Sums of squares for a spin-½ chain with XIX, YYZ and X terms

Each site n ∈ ℤ has a spin ½, with Pauli matrices Xₙ, Yₙ, Zₙ, and

H = Σₙ [XₙXₙ₊₂ − 0.25 YₙYₙ₊₁Zₙ₊₂ + 2 Xₙ].

Bound the ground-state energy per site, e, by writing H as a constant plus squares.

Bounds are rounded outwards (lower ones down, upper ones up), but values after ≈ are rounded to the nearest. Gaps come from the printed numbers.

Term by term, e ≥ −3.25. Anticommuting terms do better, with a term shared among its translates where that helps: (−(1/12)Y₁Y₂Z₃ − (1/12)Y₂Y₃Z₄ − (1/12)Y₃Y₄Z₅ + 2X₃)² = 193/48, which leaves X₁X₃, so e ≥ −√(193/48) − 1 ≥ −3.006.

A square A†A has a nonnegative mean, and a Pauli string's lies in [−1, 1]. Write ≃ for equality once summed over translates.
A = Y₁ − iZ₁ + Y₁X₃ − iZ₁X₃ has A†A = 4 + 4X₁ + 4X₃ + 4X₁X₃ ≃ 4 + 8X₁ + 4X₁X₃.
B = 1 − Y₁Y₂Z₃ − Y₂Y₃Z₄ − Y₃Y₄Z₅ has B†B = 4 − 2Y₁Y₂Z₃ − 2Y₂Y₃Z₄ − 2Y₃Y₄Z₅ ≃ 4 − 6Y₁Y₂Z₃.
The summand of H is then ≃ (1/4) A†A + (1/24) B†B − 7/6, so e ≥ −7/6 ≈ −1.1667.

A better choice:
C = 1 + X₁ + X₃ + X₁X₃ has C†C = 4 + 4X₁ + 4X₃ + 4X₁X₃ ≃ 4 + 8X₁ + 4X₁X₃.
D = 6 + 3X₃ + 2X₁X₃ − 2Y₁Y₂Z₃ − 3Y₂Y₃Z₄ − 3Y₃Y₄Z₅ has D†D = 71 + 12X₁ + 36X₃ + 24X₁X₃ − 24Y₁Y₂Z₃ − 8Z₁Y₂Y₃ − 36Y₂Y₃Z₄ − 36Y₃Y₄Z₅ ≃ 71 + 48X₁ + 24X₁X₃ − 96Y₁Y₂Z₃ − 8Z₁Y₂Y₃.
The summand of H is then ≃ (15/64) C†C + (1/384) D†D − 431/384 + (1/48) Z₁Y₂Y₃, so e ≥ −431/384 − 1/48 = −439/384 ≈ −1.1432.

Matrix-product states of bond dimension χ give e ≤ −1.053 (χ = 2), −1.065 (χ = 4), −1.068 (χ = 8), −1.069 (χ = 16) and −1.071 (χ = 32). From its unrounded means, the best has ⟨C†C⟩ = 0.0192 and ⟨D†D⟩ = 20. With their weights these contribute 0.005 + 0.052 = 0.057 to its excess of about 0.072 over −439/384, and the leftover strings the rest. The best product state found has −1.0100, which puts the correlation energy at about 0.0610. Gaps to −1.071 below are fractions of that.

A semidefinite program finds the best squares built from all strings, of limited length, in a window of sites, with leftover terms of H bounded by their size:

most factors | most sites spanned | window | strings | e ≥ | gap | time
1 | 1 | 4 | 13 | −1.75001 | 11× | 0.01 s
1 | 1 | 12 | 37 | −1.75001 | 11× | 0.02 s
2 | 2 | 4 | 40 | −1.531 | 754% | 0.02 s
2 | 2 | 10 | 112 | −1.528 | 749% | 0.06 s
2 | 3 | 6 | 100 | −1.115 | 72% | 0.06 s
3 | 3 | 4 | 112 | −1.132 | 100% | 0.05 s
3 | 3 | 6 | 208 | −1.102 | 51% | 0.2 s
2 | 3 | 10 | 184 | −1.108 | 61% | 0.2 s
3 | 3 | 8 | 304 | −1.096 | 41% | 0.9 s
3 | 3 | 12 | 496 | −1.094 | 38% | 5 s
3 | 4 | 6 | 397 | −1.092 | 34% | 0.7 s
4 | 4 | 6 | 640 | −1.091 | 33% | 3 s

So −1.091 ≤ e ≤ −1.071. The lower bound comes from the row (4, 4, 6), by a separate certificate that is not printed.

uncertified mean | best row's optimum | trial state
XₙXₙ₊₂ | −0.146 | −0.071
YₙYₙ₊₁Zₙ₊₂ | 0.377 | 0.304
Xₙ | −0.425 | −0.462
ZₙYₙ₊₁Yₙ₊₂ | −0.358 | −0.267